Second-order bounds on the dipole moment μ_z of the propargyl radical

The propargyl radical, H₂CCCH, is planar (yz), with C–C′–C″–H′ in that order along the twofold axis z. It has C–H = 1.09 Å, C–C′ = 1.37 Å, C′–C″ = 1.23 Å, C″–H′ = 1.07 Å and ∠HCC′ = 121°. Ĥ is the Coulomb Hamiltonian of 9 electrons (12 more are frozen) in 9 orbitals: 7a₁² 1b₂² 1b₁² 2b₂² 2b₁¹ of Hartree–Fock (ROHF) in cc-pVDZ, and the lowest 4 of the 7 virtual combinations closest to the STO-3G space. Its rounded integrals define a finite-basis problem, not the continuum one. Energies are in Eh, with totals counted from E(ROHF) = −115.243 Eh. The spin-averaged Fock levels are 7a₁ −0.646 (36% on C), 1b₂ −0.612 (50% on C), 1b₁ −0.431 (50% on C′), 2b₂ −0.385 (50% on C″), 2b₁ −0.126 (81% on C), 3b₂ 0.314 (46% on C″), 3b₁ 0.401 (50% on C′), 8a₁ 0.507 (36% on C″) and 9a₁ 0.605 (47% on H). Percentages are uncertified weights of orbitals on sets of like atoms and, below, of vectors in excitations i → a of the ROHF determinant (only the largest are listed).

ψ is the lowest of 2212 ²B₁ states (in C₂v), and A is the dipole moment μ_z, Σqz over all charges q, about the centre of nuclear charge (in D). Operators are projected on these states. Enclose ⟨A⟩ in ψ with a width quadratic in the error of the trial states φ: configuration interaction with at most a given number of unpaired electrons, the seniority. A sharp floor under the second level may be used. Bounds are rounded outwards. Widths are taken from the printed bounds; other table entries, intermediate steps and diagnostics use unrounded values.

As exceptions, shares of the width and ratios quoted in the text come from the printed numbers. The bound s on the sine of φ's angle to ψ is rounded up.

The one-electron matrix of A has the rounded eigenvalues −7.91, −6.47, −6.19, −0.58, 0.06, 2.32, 6.13, 7.58, 7.93, and the frozen electrons add −10.78. Filling the unrounded ones from either end with 5 up spins and 4 down spins gives A₋ = −53 ≤ A ≤ A₊ = 37.2. The second ²B₁ level (67% 1b₁ → 2b₁), rounded down, is β = 0.103. A verified Cholesky factorization of Ĥ − β plus a rank-one term proves that only ψ lies below it (this step needs the whole matrix, and is not timed below). Let E and a be the means in φ, r = (Ĥ − E)φ, σ = ‖r‖ and f = (A − a)φ. By Temple and Eckart, the sine of φ's angle to ψ is at most s = σ/√(σ² + (β − E)²).

For x ⊥ φ, subtracting [Ĥ, |x⟩⟨φ| − |φ⟩⟨x|] from A leaves ⟨A⟩ unchanged since ψ is an eigenstate (the hypervirial theorem). In φ, the mean becomes a′ = a − 2⟨r, x⟩ and the spread ρ = ‖f − Kx‖, where K is Ĥ − E projected off φ. Splitting ψ along and across φ then puts ⟨A⟩ between a′ ∓ 2sρ + s²(A∓ − a′ ∓ 2σ‖x‖), and solving Kx ≈ f removes the term linear in s.

Seniority 5 has E = −0.0751 and σ = 0.01558, so s = 0.01558/√(0.01558² + 0.1781²) ≈ 0.0872. It has a = −0.171, ‖f‖ = 6.732 and ⟨r, f⟩ = 0.000158. On f, K has mean 0.64410 and root mean square 0.67308, so the best multiple is x = (0.64410/0.67308²) f = 1.42 f, with ρ = 6.732×√(1 − (0.64410/0.67308)²) ≈ 1.95. With x minimizing ρ among m vectors f, Kf, …:
m | ms | ρ | ‖x‖ | a′ | 2sρ | lower | upper
0 | – | 6.73 | 0 | −0.171 | 1.17 | −1.8 | 1.3
1 | 12 | 1.95 | 9.57 | −0.172 | 0.340 | −1.0 | 0.5
2 | 19 | 1.16 | 10.8 | −0.176 | 0.201 | −0.8 | 0.4
4 | 29 | 0.593 | 11.7 | −0.173 | 0.103 | −0.69 | 0.22
8 | 43 | 0.191 | 12.6 | −0.173 | 0.0332 | −0.61 | 0.15
16 | 67 | 0.00733 | 12.9 | −0.173 | 0.00128 | −0.58 | 0.12
32 | 110 | 3.28×10⁻⁶ | 12.9 | −0.173 | 5.71×10⁻⁷ | −0.58 | 0.12

At m = 8 the bounds are −0.173 − 0.0332 − 0.00759×(52.83 + 0.39) and −0.173 + 0.0332 + 0.00759×(37.37 + 0.39). The two terms in ρ are then 8.7% of the width, against 75% at m = 0. The last x is 50% 1b₁ → 2b₁, 18% 2b₂ → 3b₂ and 9.1% 2b₁ → 3b₁, and its largest contributions to a′ − a are −0.0012 (7a₁ 1b₁ 2b₂ → 3b₂ 3b₁ 8a₁) and −0.00019 (7a₁ 1b₂ 1b₁ 2b₂ → 3b₂² 3b₁ 9a₁).

Diagonalization gives −0.17, from which these errors are counted. Each row uses the first m within 15% of its best width, and the last column divides its width by 0.157, the distance from ROHF's −0.330 to the uncertified true −0.173 (A₋ or A₊ marks a bound no better than that):
φ | dimension | σ | s | error of a | of the last a′ | width at m = 0 | m used | lower | upper | relative width
ROHF | 1 | 0.297 | 0.945 | −0.16 | 0.15 | 90 | 0 | A₋ | A₊ | 570
seniority 1 | 210 | 0.187 | 0.798 | −0.19 | 0.12 | 82 | 1 | −42 | 31 | 460
seniority 3 | 970 | 0.136 | 0.644 | 0.064 | −0.021 | 57 | 1 | −27 | 20 | 300
seniority 5 | 1960 | 0.0156 | 0.0872 | 0.0017 | 0.00026 | 3.1 | 8 | −0.61 | 0.15 | 4.8

For ROHF the commutator gains less than 15%. From seniority 1 to seniority 5, s falls 9.2-fold, the plain width 26-fold and the corrected one 96-fold. Every interval contains the ROHF value, −0.33004, so the direction of the correlation shift is not decided. The sign of ⟨A⟩ is left open. Of the uncertified shift, 0.157, changes of occupation (chiefly 1b₂ −0.007, 1b₁ −0.064, 2b₂ −0.051, 3b₂ +0.054 and 3b₁ +0.059) supply 0.021. The other 0.136 is off-diagonal, A_pq times the density matrix, with its largest terms from 1b₁–2b₁ (2×3.53×0.0613 ≈ 0.43) and 2b₁–3b₁ (2×3.44×(−0.0452) ≈ −0.31).

Changing C–C′ from 1.37 Å, with new orbitals, seniority 5 gives:
C–C′ | ROHF | range | s | m | ρ | a′ | lower | upper
1.20 Å | 0.16 | [−53.1, 36.1] | 0.088 | 8 | 0.17 | −0.10 | −0.54 | 0.21
1.60 Å | −0.59 | [−57.5, 31.1] | 0.074 | 8 | 0.18 | −0.49 | −0.83 | −0.29
1.80 Å | −0.95 | [−63.7, 30.9] | 0.074 | 8 | 0.12 | −0.82 | −1.19 | −0.63
2.20 Å | −2.07 | [−69, 35] | 0.11 | 4 | 0.39 | −1.4 | −2.3 | −0.8